Anisotropic Rabi model with a Stark term and a Kerr term: which of two sectors lies lower

A doublet (σz = ±1, σ₊ = σ₋† = |↑⟩⟨↓|) couples to an untruncated oscillator a. In units of a's quantum,
H = a†a + σz − 0.5σz a†a + 0.5a†²a² + 1.5(aσ₊ + a†σ₋) + 0.2(a†σ₊ + aσ₋).
E₁ is the lowest energy among the states that H connects to |0,↓⟩ (no quanta), and E₂ the same for |0,↑⟩. Enclose E₂ − E₁.

Bounds are rounded outwards (lower ones down, upper ones up), and pivots are rounded down. Gaps come from the printed numbers.

First sector. aσ₊ annihilates |0,↓⟩, and a†σ₊ and a†σ₋ alternately generate |0,↓⟩, |1,↑⟩, |2,↓⟩, |3,↑⟩, |4,↓⟩, …. In this chain d(n) = ⟨n|H|n⟩ and β(n) = ⟨n−1|H|n⟩², counting sites from 0.
|2j,↓⟩: d(2j) = 2j − 1 + 0.5(2j) + 0.5(2j)(2j−1) = 2j² + 2j − 1, β(2j) = 2.25(2j).
|2j+1,↑⟩: d(2j+1) = (2j+1) + 1 − 0.5(2j+1) + 0.5(2j+1)(2j) = 2j² + 2j + 1.5, β(2j+1) = 0.04(2j+1).
Thus d = −1, 1.5, 3, 5.5, 11, 13.5, 23, 25.5, … and β = 0, 0.04, 4.5, 0.12, 9, 0.2, 13.5, 0.28, ….

Second sector. aσ₋ annihilates |0,↑⟩, and a†σ₋ and a†σ₊ alternately generate |0,↑⟩, |1,↓⟩, |2,↑⟩, |3,↓⟩, |4,↑⟩, ….
|2j,↑⟩: d(2j) = 2j + 1 − 0.5(2j) + 0.5(2j)(2j−1) = 2j² + 1, β(2j) = 0.04(2j).
|2j+1,↓⟩: d(2j+1) = (2j+1) − 1 + 0.5(2j+1) + 0.5(2j+1)(2j) = 2j² + 4j + 0.5, β(2j+1) = 2.25(2j+1).
Thus d = 1, 0.5, 3, 6.5, 9, 16.5, 19, 30.5, … and β = 0, 2.25, 0.08, 6.75, 0.16, 11.25, 0.24, 15.75, ….

In the first sector, ψ = (50, −7, 4) has Σψ² = 2565 and Σdψ² = −2500 + 73.5 + 48 = −2378.5, and the links subtract 2(350√0.04 + 28√4.5) ≥ 258.7, so ⟨H⟩ ≤ (−2378.5 − 258.7)/2565 ≤ −1.028. For any weight q > 0, a link can lower the energy by at most qψ(n)² + (β/q)ψ(n−1)², by a completed square. So H ≥ diag R, with R(n) = d(n) − q(n) − β(n+1)/q(n+1) and q(0) = 0. In the second sector, q(2j) = 1.25(2j) and q(2j+1) = 2(2j+1) give
R(2j) = 2j² + 1 − 1.25(2j) − 1.125 = 2j² − 2.5j − 0.125,
R(2j+1) = 2j² + 4j + 0.5 − 2(2j+1) − 0.032 = 2j² − 1.532.
Beyond site 3, R(n) ≥ R(4) = 2.875 ≥ x = −0.789, so there the pivots of H − x, eliminated inwards by p(n) = d(n) − x − β(n+1)/p(n+1), are at least q(n). From q(4) = 5, rounding down:
p(3): 7.289 − 0.16/5 → 7.257
p(2): 3.789 − 6.75/7.257 → 2.858
p(1): 1.289 − 0.08/2.858 → 1.261
p(0): 1.789 − 2.25/1.261 → 0.004
All are positive, so E₂ ≥ −0.789 > −1.028 ≥ E₁.

Conversely, for E₂, ψ = (17, −20, 2, −1) has Σψ² = 694 and Σdψ² = 289 + 200 + 12 + 6.5 = 507.5, and the links subtract 2(340√2.25 + 40√0.08 + 2√6.75) ≥ 1053.01, so ⟨H⟩ ≤ (507.5 − 1053.01)/694 ≤ −0.786. For E₁, q(2j) = 1.25(2j) and q(2j+1) = 1.25(2j+1) give
R(2j) = 2j² + 2j − 1 − 1.25(2j) − 0.032 = 2j² − 0.5j − 1.032,
R(2j+1) = 2j² + 2j + 1.5 − 1.25(2j+1) − 1.8 = 2j² − 0.5j − 1.55.
Beyond site 3, R(n) ≥ R(5) = 5.45 ≥ x = −1.03, and from q(4) = 5:
p(3): 6.53 − 9/5 → 4.73
p(2): 4.03 − 0.12/4.73 → 4.004
p(1): 2.53 − 4.5/4.004 → 1.406
p(0): 0.03 − 0.04/1.406 → 0.001
Hence 0.239 ≤ E₂ − E₁ ≤ −0.786 + 1.03 = 0.244.

With more digits, and the two gaps' sum relative to the splitting of about 0.241:
last site kept | E₁ | E₂ | both gaps/splitting | decided | time
1 | [−1.054, −1.015] | [−0.790, −0.770] | 0.24 | yes | 7 ms
2 | [−1.02852, −1.02834] | [−0.7883, −0.7830] | 0.023 | yes | 6 ms
3 | [−1.028483, −1.028444] | [−0.787058, −0.787034] | 2.6e-4 | yes | 6 ms
4 | [−1.028457278, −1.028457237] | [−0.7870477, −0.7870460] | 7.2e-6 | yes | 6 ms
So 0.2414095 ≤ E₂ − E₁ ≤ 0.2414113 from the last row, against 1.5 without the coupling. The last row's upper states have ⟨a†a⟩ ≈ 0.0309 and ⟨σz⟩ ≈ −0.960, against ⟨a†a⟩ ≈ 0.596 and ⟨σz⟩ ≈ −0.167 (uncertified).

With the couplings scaled by λ:
λ | E₂ − E₁
0.25 | [1.29, 1.30]
0.5 | [0.959, 0.960]
0.75 | [0.599, 0.600]
1 | [0.241, 0.242]
1.25 | [−0.0923, −0.0922]
1.5 | [−0.295, −0.294]
2 | [−0.160, −0.159]
Both levels are continuous in λ, so they cross between λ = 1 and 1.25.